A sum of squares for the transverse-field Ising model on an infinite chain with second-neighbour bonds

Each site has a spin ½ with Pauli matrices X, Y, Z, and a string is a product of these. H is the sum of h over all shifts of the site numbers. Enclose the ground-state energy per site, e₀, for
  (a) h = −4Z₁Z₂ − 2Z₁Z₃ − 5X₁
  (b) h = −2Z₁Z₂ − 3Z₁Z₃ − 4X₁

Bounds are rounded outwards (lower ones down, upper ones up). Unless stated otherwise, percentages come from the rounded numbers as printed.

(a) Giving each term its own lowest eigenvalue, e₀ ≥ −11. The aim is to write the energy as a constant plus squares A†A, whose means cannot be negative. H is unchanged by shifts. Average the ground state over them, and write ≃ between operators that then have equal means. In A†A, two strings with real coefficients leave a cross term only if they commute, and a relative factor i reverses that. Take
  A₁ = 11 − 3Z₂Z₃ − 6Z₂Z₄ − 9X₂ + 2Z₃Z₄ − 2iY₁Z₂ − 3iY₂Z₃
    A₁†A₁ = 264 − 144Z₂Z₃ − 144Z₂Z₄ − 180X₂ + 80Z₃Z₄ + 36Y₁Y₂ ≃ 264 − 64Z₁Z₂ − 144Z₁Z₃ − 180X₁ + 36Y₁Y₂
  A₂ = 8Z₁ − 7Z₂ − 3iY₁ + 3iY₂
    A₂†A₂ = 131 − 112Z₁Z₂ − 48X₁ − 42X₂ − 18Y₁Y₂ ≃ 131 − 112Z₁Z₂ − 90X₁ − 18Y₁Y₂
Let W = A₁†A₁ + 2A₂†A₂, and compare it with the energy term by term:
operator | coefficient in W | in 72h
Z₁Z₂ | −64 + 2·(−112) = −288 | −288
Z₁Z₃ | −144 | −144
X₁ | −180 + 2·(−90) = −360 | −360
Y₁Y₂ | 36 + 2·(−18) = 0 | 0
1 | 264 + 2·131 = 526 | 0
So 72h ≃ W − 526. As ⟨W⟩ ≥ 0, e₀ ≥ −263/36 ≥ −7.3056.

For an upper bound, take these blocks side by side (unnormalized, with Z = 1 on ↑), repeated every two sites:
  5|↑⟩ + |↓⟩ on site 1, with ⟨X₁⟩ = 5/13, ⟨Z₁⟩ = 12/13
  5|↑⟩ + |↓⟩ on site 2, with ⟨X₂⟩ = 5/13, ⟨Z₂⟩ = 12/13
A term's mean is the product of its parts' means in the blocks. The terms of h and of its shift by 1 give e₀ ≤ [−4·(12/13)·(12/13) − 2·(12/13)·(12/13) − 5·(5/13) − 4·(12/13)·(12/13) − 2·(12/13)·(12/13) − 5·(5/13)]/2 = −1189/169 ≤ −7.0355.

Hence −7.3056 ≤ e₀ ≤ −7.0355, a gap of 3.8% of the trial energy's depth below the spectrum's mean (at 0). A ring of 12 sites gives −7.066 (uncertified). Of the unrounded lower bound's slack in that ring, in shares rounded to add up, the squares in turn hold 85%, 15%.

(b) Term by term, e₀ ≥ −9. Average as before. Take
  A₁ = 5 − 4Z₁Z₃ − Z₃Z₄ − 3X₃ + 2iY₁Z₂ − 2iZ₁Y₂ + 2iY₂Z₄
    A₁†A₁ = 63 − 40Z₁Z₃ − 10Z₃Z₄ − 30X₃ − 16X₁Z₂Z₃ − 8X₁X₂ ≃ 63 − 40Z₁Z₃ − 10Z₁Z₂ − 30X₁ − 16X₁Z₂Z₃ − 8X₁X₂
  A₂ = 10 − 6Z₁Z₂ − 8X₁ − 2X₂ − 5iY₁Z₃
    A₂†A₂ = 229 − 120Z₁Z₂ − 160X₁ − 40X₂ + 60X₁Z₂Z₃ + 32X₁X₂ − 80Z₁Z₃ ≃ 229 − 120Z₁Z₂ − 200X₁ + 60X₁Z₂Z₃ + 32X₁X₂ − 80Z₁Z₃
Let W = 4A₁†A₁ + A₂†A₂:
operator | in W | in 80h
Z₁Z₂ | 4·(−10) − 120 = −160 | −160
Z₁Z₃ | 4·(−40) − 80 = −240 | −240
X₁ | 4·(−30) − 200 = −320 | −320
X₁Z₂Z₃ | 4·(−16) + 60 = −4 | 0
X₁X₂ | 4·(−8) + 32 = 0 | 0
1 | 4·63 + 229 = 481 | 0
So 80h ≃ W − 481 + 4X₁Z₂Z₃. As ⟨W⟩ ≥ 0 and no string's mean exceeds 1 in size, e₀ ≥ (−481 − 4)/80 = −97/16 = −6.0625.

For an upper bound, take these blocks side by side, repeated every two sites:
  5|↑⟩ + |↓⟩ on site 1, with ⟨X₁⟩ = 5/13, ⟨Z₁⟩ = 12/13
  5|↑⟩ + |↓⟩ on site 2, with ⟨X₂⟩ = 5/13, ⟨Z₂⟩ = 12/13
The terms of h and of its shift by 1 give e₀ ≤ [−2·(12/13)·(12/13) − 3·(12/13)·(12/13) − 4·(5/13) − 2·(12/13)·(12/13) − 3·(12/13)·(12/13) − 4·(5/13)]/2 = −980/169 ≤ −5.7988.

Hence −6.0625 ≤ e₀ ≤ −5.7988, a gap of 4.5% of the trial energy's depth below the spectrum's mean (at 0). A ring of 12 sites gives −5.814. The squares hold 45%, 28%, and the leftover terms 27%.